The magnetization curve of the spin-1 Heisenberg two-leg ladder with single-ion anisotropy and biquadratic exchange

Each cell n ∈ ℤ has spins aₙ and bₙ of length 1 (ħ = 1), and

H = H₀ − h Sᶻ_total, with H₀ = Σₙ [−aₙ·aₙ₊₁ − bₙ·bₙ₊₁ + 0.75 aₙ·bₙ + 0.25 [(aᶻₙ)² + (bᶻₙ)²] − 0.5 [(aₙ·aₙ₊₁)² + (bₙ·bₙ₊₁)²]].

Bound M, the ground state's Sᶻ per cell, for h ≥ 0.

Bounds on energies, M and h are rounded outwards (lower ones down, upper ones up). Widths come from the printed bounds.

Let e(h) be the ground-state energy per cell. At h = 1, the translates of

K = −a₁·a₂ − b₁·b₂ + 0.375 a₁·b₁ + 0.375 a₂·b₂ + 0.125 (aᶻ₁)² + 0.125 (aᶻ₂)² + 0.125 (bᶻ₁)² + 0.125 (bᶻ₂)² − 0.5 (a₁·a₂)² − 0.5 (b₁·b₂)² − 0.5 aᶻ₁ − 0.5 aᶻ₂ − 0.5 bᶻ₁ − 0.5 bᶻ₂

add up to H. The lowest sectors of K begin at −3.874 for total Sᶻ = 0 (19 states), −4.209 for 1 (16), −4.291 for 2 (10) and −4.125 for 3 (4). So e(1) ≥ −4.291.

Below, L ≤ e comes in the same way from clusters of up to seven spins, with optimized weights. These are separate certificates, which are not printed, and L(1) = −4.214 improves on the bound from K. A matrix-product state with ⟨H₀⟩ ≤ ε and magnetization m (both rounded safely) gives e ≤ U = ε − hm, rounded up. Reversing all spins shows that M ≥ 0 for h > 0. A ground state at h is a trial state at h′, so (h′ − h)M ≤ U(h) − L(h′), and the best h′ on each side gives the last column. A cluster certificate proves M = 2 for h > 1.751.

h | ε | m | U | L | proved M
0 | −3.6959 | 0 | −3.6959 | −3.753 | within ±0.32
0.2 | −3.6776 | 0.1828 | −3.7141 | −3.769 | 0 to 0.51
0.4 | −3.6205 | 0.3726 | −3.7695 | −3.822 | 0.04 to 0.69
0.6 | −3.5214 | 0.5705 | −3.8637 | −3.916 | 0.23 to 0.88
0.8 | −3.3781 | 0.775 | −3.9981 | −4.044 | 0.44 to 1.08
1 | −3.1883 | 0.9859 | −4.1742 | −4.214 | 0.65 to 1.29
1.2 | −2.9449 | 1.2069 | −4.3931 | −4.432 | 0.89 to 1.49
1.4 | −2.6329 | 1.4466 | −4.6581 | −4.69 | 1.13 to 1.68
1.6 | −2.2228 | 1.7194 | −4.9738 | −4.993 | 1.41 to 1.89
1.8 | −1.75 | 2 | −5.35 | −5.35 | 2

The trial magnetization rises at every step of this grid until it saturates.

At h = 0.8, the rows 0.4 and 1 give (−3.822 + 3.9981)/0.4 ≤ M ≤ (−3.9981 + 4.214)/0.2. That interval depends on the cluster (a run of sites in the order a₁, b₁, a₂, …) as follows.

best of up to three clusters of each length, by the sum of both L | L(0.4) | L(1) | M(0.8) | width, as a part of saturation | time
a₁…b₂ | −3.909 | −4.291 | 0.22 to 1.47 | 63% | 0.05 s
a₁…a₃ | −3.866 | −4.243 | 0.33 to 1.23 | 45% | 0.2 s
b₁…a₄ | −3.848 | −4.234 | 0.37 to 1.18 | 41% | 0.7 s
first table (up to 7 spins) | −3.822 | −4.214 | 0.44 to 1.08 | 32% | 3 s

The rounded table can't prove an exactly flat plateau, but it limits how wide one can be. A state of magnetization M has ⟨H₀⟩ ≥ L + hM for every row of the first table. To be a ground state it must lie at or below every trial energy, which is possible only between the fields listed here for chosen values of M.

M | ⟨H₀⟩ ≥ | lowest h | highest h
0 | −3.753 | 0 | (−3.6205 + 3.753)/0.3726 ≤ 0.36
1 | −3.214 | (−3.214 + 3.3781)/(1 − 0.775) ≥ 0.72 | (−2.9449 + 3.214)/(1.2069 − 1) ≤ 1.31